Certified bond orders and spin correlations of 2-phenylbutadiene in the Pariser–Parr–Pople model

The molecule is C₁₀H₁₀, with the SMILES C=CC(=C)c1ccccc1. Its 10 carbons, numbered in that order, have one π orbital each, and the 10 bonds are 1–2–3–4, 5–6–7–8–9–10, 3–5 and 5–10. The Hamiltonian is H = −Σ tᵢⱼhᵢⱼ + U Σ nᵢ↑nᵢ↓ + Σ Vᵢⱼ(nᵢ − 1)(nⱼ − 1), where hᵢⱼ = Σσ (c†ᵢσ cⱼσ + h.c.) hops along a bond. The hopping tᵢⱼ is 2.6 eV on 1–2 and 3–4, 2.2 eV on 2–3 and 3–5, and 2.4 eV on the other bonds, with U = 11.13 eV. The geometry is idealized as flat, with bonds of 1.4 Å, regular rings, radial bonds from the rings and 120° angles in the chains; 1–2–3–5 and 2–3–5–6 are trans. The last sum has each pair of atoms once. At r Å apart, Vᵢⱼ is the Mataga–Nishimoto form U/(1 + Ur/14.4) rounded to 0.01 eV, which at the shortest distances gives 5.35 eV at 1.40 Å, 3.87 eV at 2.425 Å and 3.52 eV at 2.80 Å.

Consider the lowest state of this finite lattice model with 10 π electrons and total spin S = Sᶻ = 0, or the equal mixture if there are several. We bound its expectation values of 11 local operators X, such as h₁₂, n₄↑n₄↓ and S₁·S₂. A bond's order is ⟨hᵢⱼ⟩/2.

Bounds are rounded outwards (lower ones down, upper ones up, after a tiny safety margin that can shift even round values). Ratios and percentages come from the printed numbers.

The Hückel levels are ±5.235, ±4.028, ±2.482, ±2.400 and ±1.488 eV, so 10 free electrons close a shell below a gap of 2.976 eV. Atom by atom, the frontier orbitals are (0.44, 0.25, −0.35, −0.61, 0.23, 0.23, −0.09, −0.29, −0.09, 0.23) at −1.488 eV and (0.44, −0.25, −0.35, 0.61, −0.23, 0.23, 0.09, −0.29, 0.09, 0.23) at 1.488 eV. A Lanczos vector of spin 0 over 63,504 determinants shows that the lowest singlet has ⟨H⟩ ≤ −19.1597 eV, against −16.5995 eV for the best determinant found, a correlation energy of 2.5602 eV. So that singlet's ⟨X⟩ lies between the least and greatest values over all moments that obey its ceiling on ⟨H⟩, make ⟨A†B⟩ a positive semidefinite matrix, and have ⟨A†Z⟩ = 0 for Z = Σnᵢ − 10 and the total Sᶻ and S⁺. They are also invariant under spin rotations and particle–hole conjugation. A and B run over 1, cᵢσ, nᵢ, nᵢ↑nᵢ↓, cᵢ↑cᵢ↓ and the spins Sᵢ and the families below, together with adjoints, spin-rotated images and i ↔ j.

level | added | moments | ⟨H⟩ ≥ | room under the ceiling | room/correlation energy | seconds for all X
1 | nᵢ↓cᵢ↑ on the 10 atoms | 280 | −22.0025 | 2.8428 | 111% | 1.7
2 | c†ᵢσ cⱼσ′ and cᵢσ cⱼσ′ on the 10 bonds | 594 | −20.3406 | 1.1809 | 46% | 5.6
3 | Sᶻᵢcⱼ↑ + S⁻ᵢcⱼ↓ on the 10 bonds; nᵢcⱼ↑ on the 10 bonds; c†ⱼ↓cᵢ↑cᵢ↓ on the 10 bonds | 1668 | −19.5265 | 0.3668 | 14% | 48
4 | stationarity conditions, ⟨[H, A†B]⟩ = 0, true of any eigenstate, for A and B of the form cᵢ↑ or nᵢ↓cᵢ↑ | 1758 | −19.5265 | 0.3668 | 14% | 60

Each end of each interval on ⟨X⟩ has its own verified certificate.

X | free electrons | level 1 | level 2 | level 3 | level 4 | trial state
h₁₂ | 1.856 | [−0.01, 2.01] | [0.66, 2.00] | [1.170, 1.919] | [1.170, 1.919] | 1.663
h₂₃ | 0.731 | [−0.64, 1.83] | [−0.16, 1.53] | [0.171, 1.124] | [0.171, 1.124] | 0.608
h₃₄ | 1.729 | [−0.12, 2.01] | [0.52, 1.96] | [1.056, 1.854] | [1.056, 1.854] | 1.586
h₃₅ | 0.681 | [−0.65, 1.76] | [−0.14, 1.47] | [0.180, 1.092] | [0.180, 1.092] | 0.571
h₅₆ | 1.252 | [−0.31, 1.96] | [0.36, 1.76] | [0.688, 1.545] | [0.688, 1.545] | 1.171
h₁₂ − h₃₅ | 1.175 | [−1.01, 2.44] | [−0.31, 1.90] | [0.362, 1.569] | [0.362, 1.569] | 1.092
n₄↑n₄↓ | 0.250 | [−0.01, 0.44] | [0.01, 0.30] | [0.052, 0.216] | [0.052, 0.216] | 0.129
n₅↑n₅↓ | 0.250 | [0.01, 0.44] | [0.04, 0.34] | [0.098, 0.252] | [0.098, 0.252] | 0.175
S₁·S₂ | −0.323 | [−0.75, 0.75] | [−0.69, −0.13] | [−0.621, −0.328] | [−0.621, −0.328] | −0.502
S₃·S₅ | −0.044 | [−0.69, 0.69] | [−0.49, 0.25] | [−0.276, 0.079] | [−0.276, 0.079] | −0.060
S₈·S₁₀ | 0.000 | [−0.71, 0.71] | [−0.35, 0.47] | [−0.179, 0.302] | [−0.179, 0.302] | 0.063

Level 3 proves that bond 1–2 has a higher order than 3–5, that the interaction lowers ⟨n₄↑n₄↓⟩ and that the interaction lowers ⟨S₁·S₂⟩. No level proves that the spins on atoms 8 and 10 are ferromagnetically correlated or that the interaction lowers ⟨n₅↑n₅↓⟩, as in the trial state. Subtracting level 4's intervals of h₁₂ and h₃₅ would give [0.078, 1.739], 1.38 times as wide as bounding the difference itself. Stationarity narrows no interval at these digits.

A worse trial state raises the ceiling. At level 3 the interval for h₃₅ then grows like this:

ceiling raised by | room | interval | width/√room
0 | 0.3668 | [0.180, 1.092] | 1.5
0.4 | 0.7668 | [−0.025, 1.283] | 1.5
1 | 1.3668 | [−0.252, 1.475] | 1.5
6 | 6.3668 | [−1.277, 1.995] | 1.3

From the first row to the third, the width goes as the room to the power 0.49, near the ½ expected if the least energy at fixed ⟨X⟩ is quadratic in ⟨X⟩.